The best order of 7 unequal ions in a linear harmonic trap

7 classical particles move on the x axis: 2 of kind A (charge q = 1, trap energy 0.5x² + 0.1x), 4 of kind B (charge q = 1, trap energy 0.5x² − 0.1x) and 1 of kind C (charge q = 3, trap energy 1.5x² − 0.3x). A pair at distance r adds qq′/r. Find the order in the ground state, and enclose its energy E₀.

Bounds, including the cost of other orders, are rounded outwards (lower ones down, upper ones up), and the closest rival's energy down and its slack up. Percentages come from the printed bounds.

In a fixed order each pair energy is convex in x′ − x, so it lies above its tangent at trial positions, a constant force qq′/r². The particles then decouple. With G the net force on one from the others and the linear term, minimizing kx²/2 − Gx, where k = q, gives E ≥ E_trial − Σ (kx − G)²/(2k) for that whole order. Take AABCBBB at −2.54, −1.71, −0.96, 0.07, 1.08, 1.8, 2.63. For each later particle, a row gives the distance, the pair energy and the force on that particle.
A₁ | 0.83, 1.2048, 1.452 | 1.58, 0.6329, 0.401 | 2.61, 1.1494, 0.44 | 3.62, 0.2762, 0.076 | 4.34, 0.2304, 0.053 | 5.17, 0.1934, 0.037
A₂ | 0.75, 1.3333, 1.778 | 1.78, 1.6854, 0.947 | 2.79, 0.3584, 0.128 | 3.51, 0.2849, 0.081 | 4.34, 0.2304, 0.053
B₃ | 1.03, 2.9126, 2.828 | 2.04, 0.4902, 0.24 | 2.76, 0.3623, 0.131 | 3.59, 0.2786, 0.078
C₄ | 1.01, 2.9703, 2.941 | 1.73, 1.7341, 1.002 | 2.56, 1.1719, 0.458
B₅ | 0.72, 1.3889, 1.929 | 1.55, 0.6452, 0.416
B₆ | 0.83, 1.2048, 1.452
particle | G | kx | slack
A₁ | −2.559 | −2.54 | 0.00018
A₂ | −1.635 | −1.71 | 0.0028
B₃ | −0.998 | −0.96 | 0.00072
C₄ | 0.114 | 0.21 | 0.0015
B₅ | 1.14 | 1.08 | 0.0018
B₆ | 1.844 | 1.8 | 0.00097
B₇ | 2.594 | 2.63 | 0.00065
The rows' pair energies sum to 3.6871 + 3.8924 + 4.0437 + 5.8763 + 2.0341 + 1.2048, and the trap adds 9.9167. The minimum for AABCBBB is therefore in [30.6464, 30.6552].

trial for AABCBBB | lower | upper | gap/E₀
equal spacing 0.9 from −2.6, matched to the equilibrium | 27.2 | 31.0 | 12%
equilibrium rounded to 0.1 | 30.34 | 30.69 | 1.1%
equilibrium rounded to 0.01 | 30.6464 | 30.6552 | 0.029%
equilibrium rounded to 0.001 | 30.654395 | 30.654414 | 6.2×10⁻⁵%

The closest rival, AABBCBB, taken at −2.57, −1.75, −1.03, −0.36, 0.64, 1.73, 2.58, has the unbalanced forces −0.027, 0.03, −0.031, 0.065, −0.05, 0.008, −0.015, so it can't go below its energy less its slack, 30.7385 − 0.0040 = 30.7345. Certifying all 105 orders at their equilibria, in interval arithmetic, took 0.2 s. The table has the lowest 14 and the highest two.
rank | order | spacings | E, at least
1 | AABCBBB | 0.84, 0.74, 1.03, 1.02, 0.72, 0.82 | 30.654411
2 | AABBCBB | 0.83, 0.72, 0.67, 0.99, 1.09, 0.85 | 30.7382
3 | AACBBBB | 0.86, 1.12, 0.99, 0.67, 0.70, 0.81 | 30.779
4 | ABACBBB | 0.84, 0.72, 1.04, 1.02, 0.72, 0.82 | 30.800
5 | ABABCBB | 0.83, 0.69, 0.68, 1.00, 1.09, 0.85 | 30.879
6 | BAACBBB | 0.80, 0.72, 1.04, 1.02, 0.72, 0.82 | 30.964
7 | ABBACBB | 0.83, 0.70, 0.66, 1.00, 1.09, 0.85 | 31.013
8 | BAABCBB | 0.79, 0.70, 0.68, 1.00, 1.09, 0.85 | 31.041
9 | AABBBCB | 0.82, 0.71, 0.65, 0.65, 0.99, 1.26 | 31.044
10 | BABACBB | 0.80, 0.71, 0.66, 1.00, 1.09, 0.85 | 31.175
11 | ABABBCB | 0.83, 0.68, 0.66, 0.65, 1.00, 1.26 | 31.183
12 | ABCABBB | 0.87, 1.09, 0.97, 0.67, 0.70, 0.81 | 31.197
13 | ABBCABB | 0.85, 0.72, 1.02, 1.00, 0.73, 0.82 | 31.207
14 | ABBABCB | 0.83, 0.69, 0.64, 0.65, 1.00, 1.26 | 31.312
104 | CBBBABA | 1.02, 0.63, 0.61, 0.62, 0.68, 0.78 | 33.29
105 | CBBBBAA | 1.02, 0.63, 0.61, 0.62, 0.66, 0.78 | 33.42
The first equilibrium's energy is at most 30.654412. So 30.654411 ≤ E₀ ≤ 30.654412, and the ground state is AABCBBB. Any other order costs at least 0.083 more, about 0.27% of E₀.